Raising a lower bound with batches of operators: 9 electrons in 7 orbitals of NF⁺ at 1.40 Å

NF⁺, with its nuclei 1.40 Å apart along z. We keep 9 electrons in 7 localized ROHF/cc-pVDZ orbitals of the doublet, and freeze the other 6. Filled in the mean field: 1 = s(N), 2 = py(F), 3 = px(F), 4 = σ(N–F). Half filled: 5 = px(N). Empty: 6 = σ*(N–F), 7 = py(N).

Let a_p and b_p remove an up and a down electron from orbital p, and E_pq = a_p†a_q + b_p†b_q. Then H = Σ h_pq E_pq + ½ Σ (pq|rs) (E_pq E_rs − δ_qr E_ps) is defined by these rounded integrals, with h_pq = h_qp and (pq|rs) = (qp|rs) = (rs|pq). Any others are set to zero. That can drop small repulsion integrals, apart from their mean field, which we add to h. With that and the rounding, this H is only a model of the active space. Energies are in millihartree.
h11 = −5096, h22 = −5811, h33 = −5862, h44 = −6401, h55 = −4966, h66 = −5397, h77 = −4919, h14 = −291, h16 = −333, h27 = 253, h35 = 158, h46 = 422
(11|11) = 772, (11|22) = 343, (11|33) = 330, (11|44) = 489, (11|55) = 710, (11|66) = 555, (11|77) = 673, (22|22) = 826, (22|33) = 771, (22|44) = 676, (22|55) = 397, (22|66) = 612, (22|77) = 429, (33|33) = 880, (33|44) = 685, (33|55) = 398, (33|66) = 618, (33|77) = 404, (44|44) = 824, (44|55) = 550, (44|66) = 728, (44|77) = 543, (55|55) = 761, (55|66) = 589, (55|77) = 651, (66|66) = 706, (66|77) = 575, (77|77) = 687
(14|14) = 31, (15|15) = 135, (16|16) = 68, (17|17) = 126, (23|23) = 40, (24|24) = 46, (26|26) = 28, (27|27) = 84, (34|34) = 45, (35|35) = 50, (36|36) = 28, (45|45) = 21, (46|46) = 230, (47|47) = 19, (56|56) = 33, (57|57) = 35, (67|67) = 31
(11|14) = −19, (11|16) = −59, (11|27) = 101, (11|35) = 79, (11|46) = 160, (22|14) = 12, (22|16) = 65, (22|27) = −149, (22|35) = −95, (22|46) = −193, (33|16) = 67, (33|27) = −138, (33|35) = −122, (33|46) = −210, (44|14) = 44, (44|16) = 82, (44|27) = −44, (44|35) = −28, (44|46) = −78, (55|14) = 20, (55|27) = 80, (55|35) = 78, (55|46) = 143, (66|14) = 24, (66|16) = 48, (66|27) = −20, (66|46) = −24, (77|14) = 17, (77|27) = 79, (77|35) = 52, (77|46) = 117
(12|17) = 34, (13|15) = 26, (14|16) = 42, (14|46) = 22, (15|34) = 18, (15|45) = 21, (15|56) = 26, (16|27) = −13, (16|46) = −17, (17|24) = 20, (17|47) = 18, (17|67) = 23, (23|37) = −12, (24|26) = −24, (24|67) = 23, (26|47) = 14, (27|35) = 54, (27|46) = 112, (34|36) = −27, (34|56) = 19, (35|46) = 87, (45|56) = 23, (47|67) = 19

E₀ is the lowest energy of this finite-basis H for 9 electrons with total spin 1/2. ⟨H⟩ is linear in the moments γ_pq = ⟨E_pq⟩ and Γ(pq|rs) = ⟨E_pq E_rs⟩ − δ_qr γ_ps, the spin-free one- and two-electron reduced density matrices (RDMs). As H is real, we can take the state to be real, with γ_pq = γ_qp and Γ(pq|rs) = Γ(rs|pq) = Γ(qp|sr). Minimizing ⟨H⟩ over all values of the moments that meet a chosen set of necessary conditions is a semidefinite program, and gives a lower bound (the variational 2-RDM method, or bootstrap).

Our operators are the excitations E_pq, the triplet excitations M_pq = √6 b_p†a_q, the singlet pairs S_pq = b_q a_p + b_p a_q, the triplet pairs T_pq = √6 a_q a_p, the hole pairs S† and T†, and c_p = √2 a_p and c†. The square roots only clear fractions. Averaging a state over all directions of its spin leaves γ and Γ unchanged, so we always do so, for trial states too. Then γ and Γ determine the averages of our operators' products.

The N-representability conditions that we impose are:
- Sum rules, two for the number of electrons and one for the total spin: Σ γ_pp = 9, Σ_r Γ(pq|rr) = 8γ_pq and Σ Γ(pq|qp) = −24.
- Box bounds: 0 ≤ γ_pp ≤ 2, 0 ≤ Γ(pp|qq) ≤ 4, and any other γ is within ±1 and Γ within ±2.
- ⟨A†A⟩ ≥ 0 for each single operator A above.
- The square O†O has ⟨O†O⟩ ≥ 0 for every real combination O of the operators in a chosen basis, so that their moment matrix ⟨A†B⟩ is positive semidefinite. It has a block for each type of operator, and the constant 1 counts as type E. Complete blocks give the P (S, T), Q (S†, T†) and G (E, M) conditions.

This H is small enough to diagonalize, so we do that first. To make a trial state, we take the main kets of the exact lowest state, and optimize and round their amplitudes. This trial state, which we don't normalize, gives an upper bound. In its kets, pq creates the singlet pair a_p†b_q† + a_q†b_p†, pp creates a_p†b_p†, and a lone p creates a_p†.
ψ = 100|11 22 33 44 5⟩ + 15|11 27 33 44 5⟩ − 11|11 22 33 66 5⟩ − 11|22 33 44 77 5⟩ − 10|11 33 44 77 5⟩ − 8|11 22 44 55 3⟩ − 7|11 27 33 46 5⟩ + 6|11 27 44 55 3⟩ + 5|11 22 46 55 3⟩ + 4|16 27 33 44 5⟩ − 4|22 33 44 66 5⟩ + 3|11 22 33 56 4⟩ + 3|11 33 46 77 5⟩ − 3|14 22 33 66 5⟩ − 2|11 22 33 46 5⟩ − 2|11 22 44 66 5⟩ + 2|11 24 33 67 5⟩ − 2|11 27 46 55 3⟩ + 2|11 33 44 57 2⟩ − 2|11 33 44 66 5⟩ − 2|11 44 55 77 3⟩ − 2|15 22 33 44 6⟩ + 2|16 22 33 44 5⟩ − 2|16 33 44 77 5⟩ + 2|22 33 66 77 5⟩ − 2|27 33 44 66 5⟩ + |11 27 33 66 5⟩ − |16 22 44 55 3⟩ + |16 27 44 55 3⟩ − |22 46 55 77 3⟩
Its energy is U ≈ −31354.922, and its correlation energy, counted from its first ket, is 107. The orbitals hold 1.96, 1.90, 1.98, 1.94, 1.02, 0.07 and 0.12 electrons, each rounded separately. By the gap we mean U minus the lower bound, and by a gain or loss a rise or fall of the lower bound. We also solve with complete blocks beforehand, and use that bound and E₀ to judge our progress and decide when to stop.

We start from the 137 operators that come nearest to annihilating ψ, and add 8 by a quick search that, after each solve, takes the candidate with the highest estimated gain per operator. That gives this basis:
Block E: all but the constant, E11, E22, E44, E51, E52, E54, E61, E62, E63, E71, E73 and E75
Block M: all but M51, M52, M53, M54, M55, M61, M62, M63, M64, M65, M71, M72, M73, M74 and M75
Block S: S16, S17, S26, S27, S36, S37, S46, S47, S55, S56, S57, S66, S67, S77
Block S†: all but S56†, S57† and S67†
Block T: T16, T17, T26, T27, T36, T37, T46, T47, T56, T57, T67
Block T†: all but T56†, T57† and T67†
Block c: c6, c7
Block c†: c1†, c2†, c3†, c4†
The bound is then −31564.3.

For a large molecule, one solve for each operator is too slow, so here we add batches of up to 8. A candidate is an operator or small group that would give its block a negative eigenvalue at the minimizer, and its square is that of the lowest eigenvector. In each round we shortlist up to 80 candidates, by cheap estimates that use ψ. Choices are made before rounding, and ties or very near ties are broken arbitrarily. Gains, losses and computed bounds follow from the rounded gaps, so a very small gain or loss shows as zero. Moments, matrix entries, weights and other diagnostics are each rounded from unrounded values, so they can disagree in the last digits, or show as zero when small. Numbers are computed in floating point unless they are called proved. Proved bounds are rounded outwards, and the windows between them come from the printed numbers, as do percentages. By the minimizer we mean the optimal moments, taken near their analytic centre if they aren't unique.

If a square averages to −v at the minimizer, forcing it up to zero should raise the bound by about kv²/2, where k is its stiffness. A new operator often gains more than that, since it allows other squares too. One extra solve gives the stiffness of every square: 1/k = gᵀ(∇²Φ)⁻¹g, where g is the gradient of that average with respect to the independent moments, and Φ = −μ Σ log det is the interior-point solver's barrier, summed over the blocks and scalar inequalities, at the central path's point with μ = gap/200.

Candidates can overlap, if they push the minimizer the same way. With C_ij = g_iᵀ(∇²Φ)⁻¹g_j, the overlap of two is C_ij/√(C_ii C_jj), and a batch's joint estimate is the maximum of w·v − wᵀCw/2 over weights w ≥ 0. We fill batches in several ways: by violation per operator, by estimate per operator, by whatever adds most to the joint estimate per operator, and by estimate within each of the two most promising blocks, if that gives a full batch that is new. To offset the factors √6, we divide the violations in blocks M, T and T† by 3 before comparing them. We then solve again for each batch and keep the best. The gains of single candidates and pairs are shown only for comparison, and the pairs are mostly those with the lowest and highest overlaps.

The dual solution is a certificate: it writes ⟨H⟩ as the bound plus nonnegative terms, such as weighted squares. A term's slack is its value in ψ, so the slacks add up to the gap and show where the bound, or ψ, falls short. In a tight certificate, an operator's square can therefore have a large weight only if the operator nearly annihilates ψ. A certificate's split into squares isn't unique, so squares that we quote in different places can come from different splits.

Round 1. The gap is 209.4.
Terms with most slack, taking at most one from each block: the square of E46 + 0.49 E72 + 0.49 E35 + 0.42 E55 + … with weight 191 has 64; the square of S11† + 0.5 S77† + 0.37 S14† + 0.3 S22† + … with weight 58 has 28.
The candidates in any of the batches:
add | lowest eigenvector of the enlarged matrix | eigenvalue −v | eigenvector's square in ψ | k | kv²/2 | gain
1 | 0.6 E46 + 0.3 E16 − 0.3 E77 + 0.6 + … | −0.038 | 0.058 | 1700 | 1.2 | 3.5
E11 | 0.5 E11 + 0.5 E46 − 0.5 E33 − 0.3 E16 + … | −0.54 | 0.19 | 260 | 38 | 92.5
E22 | 0.6 E22 − 0.4 E55 + 0.3 E66 − 0.3 E77 + … | −0.50 | 0.29 | 120 | 15 | 27.1
E44 | 0.5 E35 + 0.4 E77 − 0.4 E44 − 0.4 E46 + … | −0.066 | 0.23 | 210 | 0.5 | 2.5
E54 | 0.8 E56 + 0.5 E34 − 0.3 E31 + 0.3 E54 + … | −0.068 | 0.040 | 85 | 0.2 | 0.9
E61 | 0.6 E16 − 0.4 E77 − 0.4 E46 + 0.3 E61 + … | −0.067 | 0.16 | 190 | 0.4 | 4.9
E62 | 0.9 E47 + 0.4 E62 + 0.1 E76 + 0.1 E42 + … | −0.13 | 0.27 | 71 | 0.6 | 1.6
E71 | 0.8 E76 + 0.4 E17 + 0.3 E42 + 0.2 E71 + … | −0.044 | 0.13 | 160 | 0.2 | 1.0
E75 | 0.8 E75 − 0.4 E37 − 0.3 E57 + 0.2 E32 + … | −0.15 | 0.66 | 86 | 1.0 | 1.9
M51 | 0.8 M31 − 0.5 M56 + 0.2 M51 − 0.2 M34 + … | −0.10 | 0.12 | 66 | 0.3 | 0.5
M52 | 0.6 M37 − 0.6 M52 − 0.4 M32 − 0.3 M25 + … | −0.40 | 0.85 | 0.91 | 0.1 | 0.0
M55 | 0.5 M35 − 0.5 M16 + 0.4 M55 + 0.3 M33 + … | −0.34 | 0.35 | 12 | 0.7 | 6.5
M61 | 0.7 M41 + 0.5 M66 − 0.3 M61 − 0.2 M46 + … | −0.37 | 0.52 | 18 | 1.2 | 7.4
M62 | 0.6 M47 − 0.5 M21 + 0.3 M26 − 0.2 M62 + … | −0.062 | 0.21 | 38 | 0.1 | 0.1
M64 | 0.6 M27 + 0.4 M35 − 0.3 M41 − 0.3 M64 + … | −0.35 | 0.40 | 2.0 | 0.1 | 4.0
M72 | 0.7 M46 − 0.6 M72 + 0.3 M35 + 0.2 M16 + … | −0.80 | 1.5 | 0.72 | 0.2 | 8.7
M74 | 0.6 M21 − 0.6 M26 + 0.3 M76 + 0.3 M74 + … | −0.25 | 0.54 | 53 | 1.7 | 2.7
S14 | 0.7 S16 + 0.4 S55 − 0.4 S46 + 0.2 S14 + … | −0.083 | 0.12 | 110 | 0.4 | 0.6
S24 | 0.8 S67 + 0.5 S24 − 0.4 S26 − 0.1 S17 + … | −0.15 | 0.32 | 91 | 1.0 | 1.8
S56† | 0.7 S15† + 0.5 S56† + 0.4 S34† + 0.3 S36† + … | −0.36 | 0.18 | 2.9 | 0.2 | 7.4
S57† | 0.7 S57† + 0.6 S23† + 0.3 S37† − 0.06 S25† | −0.58 | 0.41 | 0.60 | 0.1 | 2.6
S67† | 0.8 S24† + 0.5 S67† − 0.2 S26† − 0.2 S47† + … | −0.56 | 0.42 | 21 | 3.3 | 18.7
Some pairs of them:
one | other | overlap | gain from both
E61 | S14 | 0.23 | 5.6
E71 | M61 | −0.70 | 9.6
M52 | S57† | 0.99 | 2.6
M64 | S56† | 0.94 | 11.1
The batches:
filled by | candidates | sum of estimates | joint estimate | gain
most violated | S57†; S67†; E11; E22; S56†; M72; E75; S24 | 58.8 | 68 | 149.4
highest estimates | E11; E22; S67†; M74; M61; 1; E75; S24 | 62.4 | 70 | 153.4
best joint estimate | E11; E22; E75; M55; S14; S67†; E71; E54 | 58.8 | 86 | 156.3
block E only | E11; E22; 1; E75; E62; E44; E61; E54 | 56.9 | 69 | 154.5
block M only | M74; M61; M55; M51; M72; M64; M52; M62 | 4.4 | 4.1 | 32.0
We keep E11, E22, E54, E71, E75, M55, S14 and S67†. To see why E11 and E33 go together, note that E11|11 22 33 44 5⟩ = E33|11 22 33 44 5⟩. So this ket of ψ is annihilated by E11 − E33. Its square averages to 0.082 in ψ, against 3.9 for E11 alone. The new certificate has E11 in the square of E46 + 0.56 E11 + 0.55 E27 − 0.47 E33 + …, with weight 225.

Round 2. The gap is 53.1.
Terms with most slack: the square of E46 + 0.61 E27 + 0.55 E11 + 0.54 E55 + … with weight 219 has 13; the square of S11† + 0.45 S44† + 0.23 S22† + 0.21 S77† + … with weight 112 has 7.
The candidates in any of the batches:
add | eigenvector | −v | in ψ | k | kv²/2 | gain
1 | 0.4 E77 + 0.4 E55 − 0.3 E66 − 0.7 + … | −0.0073 | 0.027 | 4300 | 0.1 | 5.3
E44 | 0.5 E66 + 0.5 E44 − 0.4 E55 − 0.4 E77 + … | −0.042 | 0.021 | 1500 | 1.3 | 5.3
E51 | 0.7 E15 + 0.4 E56 + 0.3 E45 + 0.1 E51 + … | −0.012 | 0.056 | 120 | <0.1 | 0.7
E52 | 0.9 E37 − 0.3 E75 + 0.3 E57 + 0.012 E52 + … | −0.00012 | 0.10 | 120 | <0.1 | 0.0
E61 | 0.6 E16 − 0.5 E27 − 0.3 E46 + 0.2 E61 + … | −0.047 | 0.031 | 520 | 0.6 | 4.5
E62 | 0.7 E26 − 0.6 E17 − 0.1 E67 + 0.06 E62 + … | −0.0043 | 0.013 | 1000 | <0.1 | 0.1
E63 | 0.8 E15 + 0.4 E45 + 0.3 E65 − 0.05 E63 + … | −0.0039 | 0.053 | 18 | <0.1 | 0.0
E73 | 0.9 E37 − 0.3 E75 + 0.3 E57 − 0.04 E73 + … | −0.0023 | 0.10 | 120 | <0.1 | 0.0
M51 | 0.8 M56 − 0.4 M31 + 0.3 M34 − 0.1 M51 + … | −0.057 | 0.064 | 160 | 0.3 | 1.1
M54 | 0.8 M56 − 0.5 M36 + 0.4 M34 + 0.1 M54 + … | −0.048 | 0.042 | 230 | 0.3 | 0.9
M64 | 0.6 M46 + 0.5 M35 − 0.4 M66 − 0.1 M64 + … | −0.037 | 0.030 | 240 | 0.2 | 0.6
S11 | 0.7 S77 + 0.6 S66 + 0.3 S55 + 0.2 S11 + … | −0.080 | 0.065 | 99 | 0.3 | 0.7
S23 | S57 + 0.2 S23 − 0.1 S37 | −0.048 | 0.083 | 1.3 | <0.1 | 0.0
S35 | 0.9 S77 − 0.3 S35 + 0.2 S55 + 0.07 S27 + … | −0.13 | 0.17 | 62 | 0.5 | 0.9
S44 | 0.8 S66 + 0.4 S46 − 0.2 S16 + 0.1 S44 + … | −0.054 | 0.036 | 210 | 0.3 | 0.6
S56† | 0.8 S15† + 0.4 S34† + 0.2 S36† + 0.2 S56† + … | −0.072 | 0.034 | 30 | 0.1 | 3.9
S57† | 0.9 S23† + 0.3 S57† + 0.1 S37† + 0.09 S25† | −0.10 | 0.067 | 0.34 | <0.1 | 0.0
T56† | 0.6 T45† + 0.5 T36† + 0.5 T34† + 0.2 T56† + … | −0.073 | 0.021 | 10 | <0.1 | 0.8
T67† | 0.7 T47† + 0.5 T24† + 0.5 T26† − 0.1 T67† + … | −0.062 | 0.016 | 530 | 1.0 | 1.9
Some pairs of them:
one | other | overlap | gain from both
E52 | E73 | 1.00 | 0.0
E63 | S23 | 0.00 | 0.0
S23 | S57† | 1.00 | 0.0
S56† | T56† | −0.97 | 6.4
The batches:
filled by | candidates | sum of estimates | joint estimate | gain
most violated | S35; S57†; S11; S56†; S44; S23; E61; E44 | 3.1 | 2.3 | 14.0
highest estimates | E44; T67†; E61; S35; S11; S44; M54; M51 | 4.6 | 3.0 | 12.8
best joint estimate | E44; T67†; S35; E61; M64; E62; T56†; S56† | 3.7 | 5.8 | 18.0
block E only | E44; E61; 1; E62; E51; E73; E63; E52 | 2.0 | 1.6 | 10.0
We keep E44, E61, E62, M64, S35, S56†, T56† and T67†. The sum E44 + E66 counts the electrons in σ(N–F) and σ*(N–F) together, and that number fluctuates much less than its parts: its variance is 0.021 in ψ, against 0.077 for E44 alone. The new certificate has E44 in the square of E44 − 0.9 E77 + 0.88 E66 − 0.87 E55 + …, with weight 41.

Round 3. The gap is 35.1.
Terms with most slack: the square of E46 + 0.52 E27 + 0.46 E11 + 0.45 E55 + … with weight 285 has 7; the square of S11† + 0.23 S22† + 0.2 S77† + 0.2 S44† + … with weight 139 has 4.2.
The candidates in any of the batches:
add | eigenvector | −v | in ψ | k | kv²/2 | gain
E51 | 0.7 E15 + 0.5 E56 + 0.3 E45 + 0.07 E51 + … | −0.0045 | 0.027 | 4800 | <0.1 | 0.2
E63 | 0.7 E45 + 0.6 E15 − 0.3 E36 − 0.07 E63 + … | −0.0059 | 0.030 | 2100 | <0.1 | 0.1
M52 | 0.8 M37 − 0.5 M25 − 0.1 M52 − 0.09 M23 + … | −0.049 | 0.070 | 1.4 | <0.1 | 0.0
M54 | 0.7 M36 − 0.7 M56 − 0.2 M34 − 0.08 M54 + … | −0.0045 | 0.031 | 220 | <0.1 | 0.0
M61 | 0.6 M16 − 0.5 M46 + 0.4 M66 − 0.08 M61 + … | −0.029 | 0.033 | 430 | 0.2 | 0.6
M62 | 0.6 M26 + 0.4 M24 + 0.4 M76 − 0.07 M62 + … | −0.021 | 0.023 | 240 | 0.1 | 0.0
M63 | 0.8 M36 + 0.3 M34 − 0.3 M31 − 0.06 M63 + … | −0.0033 | 0.014 | 300 | <0.1 | 0.0
M71 | 0.7 M76 + 0.4 M24 + 0.4 M26 − 0.06 M71 + … | −0.0036 | 0.052 | 420 | <0.1 | 0.0
M73 | 0.8 M25 − 0.5 M37 − 0.2 M32 − 0.1 M73 + … | −0.046 | 0.14 | 2.5 | <0.1 | 0.0
M74 | 0.8 M76 − 0.5 M26 + 0.2 M24 + 0.1 M74 + … | −0.0068 | 0.064 | 210 | <0.1 | 0.0
S11 | 0.8 S77 + 0.4 S66 + 0.4 S55 + 0.1 S11 + … | −0.059 | 0.063 | 250 | 0.4 | 0.6
S22 | 0.9 S77 + 0.3 S55 + 0.3 S66 + 0.07 S22 + … | −0.016 | 0.10 | 310 | <0.1 | 0.2
S23 | S57 − 0.2 S37 + 0.2 S23 | −0.049 | 0.082 | 0.90 | <0.1 | 0.0
S25 | S57 − 0.1 S37 − 0.1 S25 | −0.012 | 0.060 | 530 | <0.1 | 0.1
S44 | 0.6 S66 + 0.5 S55 + 0.5 S77 + 0.1 S44 + … | −0.015 | 0.057 | 250 | <0.1 | 0.1
S57† | S23† + 0.3 S57† + … | −0.086 | 0.061 | 0.25 | <0.1 | 0.0
T57† | T23† − 0.09 T57† − 0.06 T25† | −0.019 | 0.0082 | 2.5 | <0.1 | 0.0
Some pairs of them:
one | other | overlap | gain from both
E63 | S11 | −0.01 | 0.7
M52 | M73 | 1.00 | 0.0
S23 | S57† | 1.00 | 0.0
S57† | T57† | −1.00 | 2.9
The batches:
filled by | candidates | sum of estimates | joint estimate | gain
most violated | S57†; S11; S23; M52; S22; M73; S44; S25 | 0.4 | 0.5 | 1.4
highest estimates | S11; M61; M62; E51; S22; S25; E63; S44 | 0.7 | 0.7 | 2.1
best joint estimate | S11; M61; E51; M62; S25; M63; M73; T57† | 0.7 | 0.9 | 2.0
block M only | M61; M62; M74; M73; M71; M54; M52; M63 | 0.3 | 0.2 | 0.9
We keep E51, E63, M61, M62, S11, S22, S25 and S44.

With 24 operators added, the bound is −31387.9 and the gap is 33.0. We stop here, because we find too few candidates to choose between batches.

Gains from completing one block: E → 0.0; M → 1.4; S → 0.1; S† → 0.0; T → 0.0; T† → 0.1.
Completing every block, which gives all of P, Q and G, would leave a gap of 28.38. Adding the T1 and T2 conditions as well, ⟨O†O + OO†⟩ ≥ 0 for every cubic O, would leave 10.96.

The sum-of-squares certificate for the conditions that we chose, rounded to rational numbers and verified in exact arithmetic, proves E₀ ≥ −31387.9. These are some of its main squares:
weight | operator | slack
389 | E46 + 0.4 E11 + 0.38 E55 + 0.33 E77 + … | 5.5
159 | S11† + 0.23 S14† + 0.2 S55† + 0.18 S77† + … | 2.9
88 | S22† − 0.37 S27† − 0.13 S46† + 0.1 S44† + … | 0.3
56 | M46 − 0.31 M66 − 0.15 M64 + 0.14 M16 + … | 1.2
47 | E27 + 0.68 E35 + 0.36 E77 + 0.35 E55 + … | 2.2
26 | T47† + 0.73 T26† − 0.51 T12† + 0.28 T17† + … | 0.5
Note that S11†|22 33 44 77 5⟩ = S77†|11 22 33 44 5⟩. These kets have amplitudes −11 and 100 in ψ, so they cancel in S11† + 0.11 S77†. Its square averages to 0.0095 in ψ, against 0.053 for S11† alone.
Since S22† puts an electron into the nearly full py(F), it nearly annihilates ψ, and its square averages to only 0.047 there.
Note that M46|11 22 33 66 5⟩ = −M64|11 22 33 44 5⟩. These kets have amplitudes −11 and 100 in ψ, so they cancel in M46 − 0.11 M64. Its square averages to 0.018 in ψ, against 0.076 for M46 alone.

With the trial state, we have proved −31387.9 ≤ E₀ ≤ −31354.9, a window of 33.0, or 31% of ψ's correlation energy. Our earlier diagonalization gave E₀ ≈ −31358.7, so the lower bound is off by 29.2 and the upper by 3.8.